Lowest energy at 3 flux quanta per cell in a rectangular lattice with plane group pm

A spinless charge in the infinite plane has H = (−i∇ − A)² + V, with

V = −0.2 C₁ − 0.1 C₂ − 0.1 C₃
C₁ = cos x
C₂ = sin y
C₃ = cos x cos y

The coordinates are the phases bᵢ·r of the cell's reciprocal basis, so ∇² = ∂x² + 1.5∂y², with energies in units of ħ²b₁²/2m. Reciprocal vectors G = (h, j) have integer entries, and |G|² = h² + 1.5j². Lengths are in units of 1/b₁. The field B = curl A is uniform, and B times the cell's area is 2π × 3. Bound the bottom E₀ of the spectrum.

Bounds are rounded outwards (lower ones down, upper ones up) unless marked ≈, and the factors exp(−X/2) and √(1 − exp(−X)) below are rounded up. Percentages come from the printed numbers.

The cell's area is 4π²/√1.5, so B ≈ 0.5847726, and without V the Landau levels are (2n + 1)B. Term by term V ≥ −(0.2×1 + 0.1×1 + 0.1×1) = −0.4, and subdividing the cell proves V ≥ v = −0.342. Hence E₀ ≥ B + v ≥ 0.242. By the diamagnetic inequality, E₀ is also at least its value with no field, which plane waves put above −0.025. To mix the two, let K = (−i∇ − A)² ≥ B and write H = 0.9K + (0.1K + V). The bracket is at least the bottom of −0.1∇² + V, which plane waves put above −0.150. So E₀ ≥ 0.9B − 0.150 ≥ 0.376, better than either.

Let P project on the lowest Landau level. It turns a wave exp(iG·r) into exp(−X/2) times a unitary, with X = |G|²/2B. These are the waves of V and V²:

wave | G² | sum of coefficients' sizes ≤ | X | exp(−X/2) ≤
C₁ | 1 | 1 | 0.855 | 0.653
C₂ | 1.5 | 1 | 1.283 | 0.527
C₃ | 2.5 | 1 | 2.14 | 0.344
C₄ = cos y | 1.5 | 1 | 1.283 | 0.527
C₅ = cos x sin y | 2.5 | 1 | 2.14 | 0.344
C₆ = cos 2x | 4 | 1 | 3.42 | 0.181
C₇ = cos 2x cos y | 5.5 | 1 | 4.70 | 0.096
C₈ = cos 2y | 6 | 1 | 5.13 | 0.077
C₉ = cos x sin 2y | 7 | 1 | 5.99 | 0.051
C₁₀ = cos 2x cos 2y | 10 | 1 | 8.55 | 0.014

So ‖PVP‖ ≤ 0.2×0.653 + 0.1×0.527 + 0.1×0.344 = 0.2177. Each wave leaks out of the level with amplitude √(1 − exp(−X)), so the squared coupling to higher levels is at most (0.2×0.759 + 0.1×0.851 + 0.1×0.94)² ≤ 0.1095. It's also at most ‖PV²P‖, and
V² = 0.0275 + 0.02 C₄ + 0.04 C₅ + 0.0225 C₆ + 0.02 C₇ − 0.0025 C₈ + 0.01 C₉ + 0.0025 C₁₀
makes that at most 0.0275 + 0.02×0.527 + 0.04×0.344 + 0.0225×0.181 + 0.02×0.096 + 0.0025×0.077 + 0.01×0.051 + 0.0025×0.014 ≤ 0.0586. The two blocks of H are at least B − 0.2177 ≥ 0.3670 and 3B + v ≥ 1.4123. The 2×2 matrix with that diagonal and squared coupling 0.0586 gives E₀ ≥ 0.313, which is no improvement. From above, the level's Gaussian state damps each wave by exp(−X). Centred at (0, 1/3)π, where C₁ ≈ 1.00, C₂ ≈ 0.87 and C₃ ≈ 0.50, it gives E₀ ≤ 0.470.

The unitaries for (1, 0) and (0, 1) commute up to exp(±2πi × 1/3), so they reduce to 3×3 clock and shift matrices, times phases exp(iθ₁) and exp(iθ₂). Now let P keep N levels. At each θ, Ritz's method gives an upper bound. Any E < (2N + 1)B + v is a lower one if no eigenvalue falls below it on subtracting [PV²P − (PVP)²]/[(2N + 1)B + v − E] (Schur). The best state's energy is stationary in θ, so a grid of half-spacing δ misses it by at most ½Σ|V(G)|(|h| + |j|)²δ² ≈ 0.350δ², an allowance that the lower bounds include.

N | (2N + 1)B + v | E₀ ≥ | E₀ ≤ | width/(B − E₀) | allowance for θ | time
1 | 1.41 | 0.430 | 0.446 | 11% | 0.00013 | 0.3 s
2 | 2.58 | 0.4368 | 0.4420 | 3.5% | 0.00013 | 0.3 s
4 | 4.92 | 0.43780 | 0.43804 | 0.16% | 1.5×10⁻⁵ | 0.5 s
8 | 9.60 | 0.437838 | 0.437854 | 0.011% | 1.5×10⁻⁵ | 0.7 s

So 0.437838 ≤ E₀ ≤ 0.437854, and the lattice lowers the energy by between 0.146918 and 0.146935. The lowest level's upper bound alone finds 94% of the proved 0.146918. At other fields:

flux quanta | B | E₀ | B − E₀
0 | 0 | [−0.025, −0.024] | [0.024, 0.025]
2 | 0.3898 | [0.267, 0.269] | [0.120, 0.123]
3 | 0.5847726 | [0.437838, 0.437854] | [0.146918, 0.146935]
6 | 1.1695 | [0.968, 0.969] | [0.200, 0.202]